⁵⁰V in the s1/2–d3/2–f7/2 shell model with a surface delta force

⁵⁰V is modelled as nine protons and 13 neutrons outside an inert ²⁸Si core, in the finite basis of the orbits 1s1/2, 0d3/2 and 0f7/2 at ε = 0, 1.3 and 3.6 MeV. They interact only through the surface delta force −4πA δ(Ω₁₂), with all radial integrals set to 1 and A = 0.7 MeV. Bound the ground-state energy E, the lowest of 2,776 levels.

After allowing for any numerical error, bounds are rounded outwards (lower ones down, upper ones up). Gaps come from the printed numbers, and each set of other percentages is rounded to sum to 100%, counting any unlisted rest.

Some diagonal elements of the interaction V, in MeV:
d3/2–d3/2, J = 0…3: −1.40, −0.84, −0.28, −0.84
d3/2–f7/2, J = 2…5: −2.40, −0.80, −0.53, −1.02 (T = 0) and 0, −0.27, 0, −0.85 (T = 1)
f7/2–f7/2, J = 0…7: −2.80, −1.47, −0.67, −0.69, −0.33, −0.66, −0.16, −1.14
Between J = 0 pairs in s1/2, d3/2, f7/2, V ≈ [−0.70, −0.99, −1.40; −0.99, −1.40, −1.98; −1.40, −1.98, −2.80].

Average over all determinants of protons (s1/2)² (d3/2)⁴ (f7/2)³, neutrons (s1/2)² (d3/2)⁴ (f7/2)⁷. Pair counts times means of the unrounded V, isospin 0 then 1, are 3·(−0.700) + 3·(−0.700) for s1/2–s1/2, 8·(−1.050) + 24·(−0.350) for s1/2–d3/2, 10·(−1.050) + 30·(−0.350) for s1/2–f7/2, 10·(−0.840) + 18·(−0.467) for d3/2–d3/2, 20·(−1.050) + 60·(−0.350) for d3/2–f7/2 and 11.8125·(−0.933) + 33.1875·(−0.400) for f7/2–f7/2. With Σε = 46.4, this centroid, which E can't exceed, is about −78.70.

H is the sum over 231 pairs of V + (ε₁ + ε₂)/21, whose lowest eigenvalues, with their (J, T), are at least −4.673 (0⁺, 1), −2.987 (1⁺, 0), −2.167 (2⁻, 0), −1.680 (4⁻, 0), −1.321 (2⁺, 1), −1.194 (3⁻, 0), −1.162 (1⁺, 0), −0.911 (3⁺, 0), −0.881 (3⁻, 1) and −0.800 (7⁺, 0). So E ≥ 231·(−4.673) ≥ −1079.47. By Yang's bound one pair state holds at most 22·8/(2·28) = 22/7 pairs, so filling the multiplets gives E ≥ (66/7)·(−4.673) + (66/7)·(−2.987) + (110/7)·(−2.167) + (198/7)·(−1.680) + (330/7)·(−1.321) + 22·(−1.194) + (66/7)·(−1.162) + 22·(−0.911) + 66·(−0.881) + (11/7)·(−0.800) ≥ −332.75.

Minimizing ⟨H⟩ over two-body density matrices that obey necessary conditions gives a lower bound. Coupled to good angular momentum, the matrix has 47 entries, with ⟨T²⟩ ≥ 6. D, Q and G require ⟨O†O⟩ ≥ 0 for O = aa, a†a† and a†a, and T1 and T2 require ⟨O†O + OO†⟩ ≥ 0 for a†a†a† and a†a†a, in blocks labelled by the rank, parity and isospin of O. Where a row's optimum clearly violates a block not yet imposed, one is named. The last row gives up isospin averaging, to fix exactly Z = 9 valence protons.
conditions | blocks, largest size | E ≥ | gap | violated eigenvalue | time
D | 18, 4 | −1079.34 | 24546% | G(1⁺, 0): −17 | 20 ms
DQ | 36, 4 | −138.59 | 1375% | G(1⁺, 0): −1.0 | 30 ms
DG | 42, 5 | −97.08 | 353% | Q(3⁻, 0): −0.38 | 40 ms
DQG | 60, 5 | −89.04 | 155% | T2(9/2⁻, 1/2): −0.062 | 50 ms
+T1 | 93, 13 | −89.04 | 155% | T2(9/2⁻, 1/2): −0.062 | 0.1 s
+T2 | 132, 38 | −87.14 | 108% | – | 0.5 s
+sharp Z | 144, 76 | −85.22 | 61% | – | 7 s
From above, Hartree–Fock (0.3 s) gives −79.87 and diagonalization in the better parity sector (1,398 states, 0.4 s) gives −82.76. So −85.22 ≤ E ≤ −82.76 MeV, with the lower bound from the +sharp Z row, whose own certificate isn't printed. Gaps to that upper bound are shares of 4.06 MeV, the trial state's gain below the centroid.

In the trial state, the DQG certificate's squares make up its gap of 6.28 MeV (G 70%, Q 30%). Of its 24 G blocks, these matter most. Listed, from unrounded values, are the lowest eigenvalue at the DQ optimum, the MeV lost if the block is dropped, its squares' value in the trial state, and the main transitions in its leading square.
block | eigenvalue | loss | value | transitions
(1⁺, 0) | −1.01 | 4.5 | 1.53 | 53% f7/2→f7/2, 19% d3/2→d3/2, 19% s1/2→s1/2
(3⁺, 0) | −1.01 | 3.0 | 0.47 | 100% f7/2→f7/2
(5⁺, 0) | −1.01 | 1.5 | 0.68 | 100% f7/2→f7/2
(2⁻, 0) | −0.83 | 1.1 | 0.39 | 82% f7/2→d3/2, 18% d3/2→f7/2
(3⁻, 0) | −0.83 | 0.58 | 0.32 | 44% f7/2→s1/2, 32% f7/2→d3/2, 14% s1/2→f7/2
(4⁻, 0) | −0.83 | 0.28 | 0.25 | 47% f7/2→s1/2, 39% f7/2→d3/2, 7% s1/2→f7/2
(7⁺, 0) | −1.01 | 0.11 | 0.36 | 100% f7/2→f7/2
(5⁻, 0) | −0.83 | 0.067 | 0.10 | 74% f7/2→d3/2, 26% d3/2→f7/2

The orbits' occupations (uncertified), and the number of pairs in the fullest J = 0 isotriplet, with I the total spin:
optimum | s1/2 | d3/2 | f7/2 | pairs | ⟨I²⟩
DQ | 3.42 | 6.61 | 11.97 | 16.66 | −276.6
DQG | 3.71 | 7.21 | 11.08 | 3.80 | 0.02
+T1 | 3.71 | 7.21 | 11.08 | 3.80 | 0.02
+T2 | 3.78 | 7.32 | 10.89 | 3.74 | 0.6
Hartree–Fock | 4.00 | 8.00 | 10.00 | 3.00 | 30.8
diagonalization | 3.87 | 7.56 | 10.57 | 3.15 | 42.0

Neighbouring nuclei, with the same H, have these two lower bounds and upper bound:
nucleus | DQG | +T2, proton number fixed exactly | E ≤
⁴⁸V | −82.14 | −76.69 | −73.02
⁴⁹V | −85.86 | −81.63 | −79.14
⁵⁰V | −89.04 | −85.22 | −82.76
Removing a neutron from ⁵⁰V changes E by 1.13 to 6.08 MeV.